Bounds on the spread of a π₅ hole in luminol

Luminol, C₈H₇N₃O₂, has the SMILES Nc1cccc2c(=O)[nH][nH]c(=O)c12, whose order numbers its heavy atoms. It is held planar, with these (y, z) in Å: N1 (−1.36, −2.35), C2 (−0.26, −1.54), C3 (1.04, −2.10), C4 (2.17, −1.29), C5 (2.06, 0.10), C6 (0.79, 0.68), C7 (0.71, 2.16), O8 (1.67, 2.92), N9 (−0.57, 2.66), N10 (−1.72, 1.88), C11 (−1.71, 0.51), O12 (−2.80, −0.09), C13 (−0.38, −0.12), H on N1 (−1.26, −3.35), H on N1 (−2.28, −1.91). The other hydrogens lie on the outer bisectors, with C–H = 1.09 Å and N–H = 1.01 Å. Ĥ is the Coulomb Hamiltonian of 8 of its 16 valence π electrons (84 electrons in all are frozen) in 8 orbitals: π₅² π₆² π₇² π₈² of Hartree–Fock (RHF) in 6-31G, and the lowest 4 of the 5 virtual π combinations closest to the STO-3G space. Its rounded integrals define a finite-basis problem, not the continuum one. Energies are in eV, with totals counted from E(RHF) = −619.836 Eh. The Fock levels are π₅ −12.44 (34% on N1), π₆ −10.10, π₇ −9.69, π₈ −8.24 (26% on N1), π₉ 3.48 (19% on C6), π₁₀ 5.02 (23% on C2), π₁₁ 7.57 (23% on C11) and π₁₂ 8.38. Percentages are uncertified weights of orbitals on atoms and, below, of vectors in excitations i → a of the RHF determinant (only the largest are listed).

ψ is the lowest of 1764 ¹A′ states (in Cs). An electron is suddenly removed from π₅. Bound the probability F(t) that the ion is left less than t above ψ, from k Lanczos steps on the normalized hole state. Their diagonal and off-diagonal elements a_k and b_k are fixed by its first 2k energy moments (ψ comes from an untimed, verified diagonalization). Bounds are rounded outwards. Widths are taken from the printed bounds; other table entries, intermediate steps and diagnostics use unrounded values.

The π₅ spin orbital has occupation 0.9938, and its hole spreads over 2352 ²A″ states with mean a₁ = 12.507, against Koopmans' 12.44. The variance, b₁² = 2.522², is 17% π₈² → π₁₀, 14% π₆ π₈ → π₉ and 9.1% π₈² → π₁₁. By Cantelli, F(9) ≤ 2.522²/(2.522² + 3.507²) ≈ 0.341 and F(21) ≥ 8.493²/(2.522² + 8.493²) ≈ 0.918.

With a₂ = 20.104 and b₂ = 5.112, the orthonormal polynomials at t = 15 are p₁ = 2.493/2.522 = 0.9885 and p₂ = (−5.104×0.9885 − 2.522)/5.112 = −1.4803. So a line at 15 can hold at most 1/(1 + 0.9885² + 1.4803²) ≈ 0.240. It does so when the Lanczos matrix is extended to 3×3 with the diagonal element 15 − 5.112×0.9885/(−1.4803) ≈ 18.4, which gives the rounded weights 0.7350 at 11.3, 0.2399 at 15 and 0.0251 at 24.7. By the Chebyshev–Markov–Stieltjes inequalities, its weight below t, without and with that line, encloses the true one: F(15) is in [0.734, 0.976]. No gap is needed.

The chain goes on with (a, b) = (27.1, 9.0), (30.7, 14.2), …, and 32 steps take 60 ms. The table bounds F(t), and its last row the most that any cell of a fine partition of the energy axis can hold:
t | k = 1 | k = 2 | k = 4 | k = 8 | k = 16 | k = 32
9 | [0, 0.341] | [0, 0.108] | [0, 0.020] | [0, 0.014] | [0.003, 0.005] | [0.003, 0.005]
11 | [0, 0.737] | [0, 0.595] | [0, 0.404] | [0, 0.262] | [0.004, 0.017] | [0.004, 0.005]
12 | [0, 0.962] | [0.009, 0.944] | [0.188, 0.897] | [0.363, 0.878] | [0.801, 0.852] | [0.848, 0.849]
13 | [0.036, 1] | [0.345, 0.962] | [0.630, 0.914] | [0.760, 0.885] | [0.841, 0.856] | [0.848, 0.849]
14 | [0.259, 1] | [0.610, 0.969] | [0.749, 0.930] | [0.819, 0.895] | [0.845, 0.863] | [0.848, 0.849]
15 | [0.494, 1] | [0.734, 0.976] | [0.796, 0.949] | [0.838, 0.913] | [0.847, 0.885] | [0.849, 0.876]
17 | [0.760, 1] | [0.837, 0.989] | [0.845, 0.983] | [0.860, 0.972] | [0.884, 0.955] | [0.904, 0.939]
21 | [0.918, 1] | [0.918, 1] | [0.942, 0.999] | [0.957, 0.996] | [0.967, 0.993] | [0.974, 0.991]
any one line | ≤ 1 | ≤ 0.94 | ≤ 0.88 | ≤ 0.86 | ≤ 0.85 | ≤ 0.85

Diagonalization (uncertified) finds the main lines 0.84 at 11.57 (80% π₅ hole), 0.012 at 14.81 (36% π₇ π₈ → π₁₀), 0.032 at 16.36 (42% π₆ π₈ → π₉) and 0.020 at 18.05 (20% π₇ π₈ → π₁₁). The widest interval left, at t = 17, is 0.64 eV from the line at 16.36. By k = 32, at least 15% of the π₅ hole is provably outside its strongest line.

For each hole, the same bounds on F at a window's two ends bound the weight in it:
hole | occupation | a₁ | b₁ | k | heaviest Ritz line | window | weight in it
π₅ | 0.994 | 12.51 | 2.52 | 32 | 0.844 at 11.57 | 10 to 14 | [0.843, 0.845]
π₆ | 0.978 | 10.50 | 2.24 | 32 | 0.949 at 10.03 | 8 to 12 | [0.951, 0.952]
π₇ | 0.991 | 9.93 | 2.28 | 32 | 0.924 at 9.35 | 7 to 11 | [0.925, 0.926]
π₈ | 0.979 | 8.58 | 2.67 | 32 | 0.951 at 8.01 | 6 to 10 | [0.950, 0.951]